Proving the ground-state spin of a seven-site cluster with 10 bonds as a site energy varies

The seven sites have one orbital each, and the 10 bonds are 1–2–3–4–5–6, 1–7, 2–4, 3–6, 3–7 and 4–7. The Hamiltonian is H = −t Σ hᵢⱼ + U Σ nᵢ↑nᵢ↓, where hᵢⱼ = Σσ (c†ᵢσ cⱼσ + h.c.) hops along a bond. Here t = −1 and U = 12, so energies are in units of |t|.

Let H(λ) be this Hamiltonian with the energy of site 1 lowered by λ. E(S) is the finite model's lowest energy with eight electrons and total spin S. Which spin is lowest at each point of 2 ≤ λ ≤ 5?

Lower bounds are rounded down, intervals where the spin is proved are rounded inwards, and those that contain a crossing outwards. Percentages come from the printed intervals.

Values on a grid prove nothing in between, but each E is a minimum of functions linear in λ, and so is concave. It therefore lies above the chord through any two lower bounds, between their points, and below the straight line ⟨H(λ)⟩ of any one trial state, whose slope is that state's occupation of the shifted sites, with a minus sign. The lower bounds below come from verified Cholesky factorizations (the numbers of multiplets are 490 for S = 0 and 588 for S = 1; 0.8 s in all), and the lines from the lowest state at each point, rounded upwards.

λ | E(0) ≥ | line above E(0) | E(1) ≥ | line above E(1) | other spins ≥
2 | 5.6417 | 8.6675 − 1.5128λ | 5.5023 | 8.3772 − 1.4373λ | 5.7421
3 | 3.9409 | 9.4076 − 1.8222λ | 3.9198 | 9.0597 − 1.7132λ | 4.2472
3.2 | 3.5740 | 9.4812 − 1.8459λ | 3.5731 | 9.1827 − 1.7529λ | 3.9160
3.5 | 3.0160 | 9.5686 − 1.8721λ | 3.0396 | 9.3431 − 1.8009λ | 3.4032
5 | 0.1524 | 9.825 − 1.9345λ | 0.2346 | 9.8098 − 1.915λ | 0.6576

The lines above E(0) from λ = 3.5 and 5 meet at λ ≈ 4.10897, at a height of 1.8762. The nearest rival chord, under E(1), is at 1.9008 there and clears both ends too, so S = 0 on that whole interval. Between λ = 3 and 3.2, the chord under E(0) minus the line 9.0597 − 1.7132λ above E(1) goes from 0.0208 to −0.00346, which gives S = 1 from 3 up to 3.171. Between λ = 3.5 and 3.2, the chord under E(1) minus the line 9.5686 − 1.8721λ above E(0) goes from 0.02335 to −0.00478, which gives S = 0 from 3.5 down to 3.251. The points were chosen one at a time, each near the middle of a long stretch that was still open. Using every interval's chords and the lines from its two ends, they decide this much:

point added | proved | share of the range left open
2 and 5 | S = 1 on (2, 2.35); S = 0 on (4.55, 5) | 73%
3 | S = 1 on (2, 3.11); S = 0 on (4.11, 5) | 33%
3.5 | S = 1 on (2, 3.15); S = 0 on (3.3, 5) | 5.0%
3.2 | S = 1 on (2, 3.205); S = 0 on (3.219, 5) | 0.47%

The triplet and the singlet cross somewhere in 3.205 ≤ λ ≤ 3.219. At λ = 3.2 their lines' slopes are −1.7529 and −1.8459, so raising λ favours the singlet.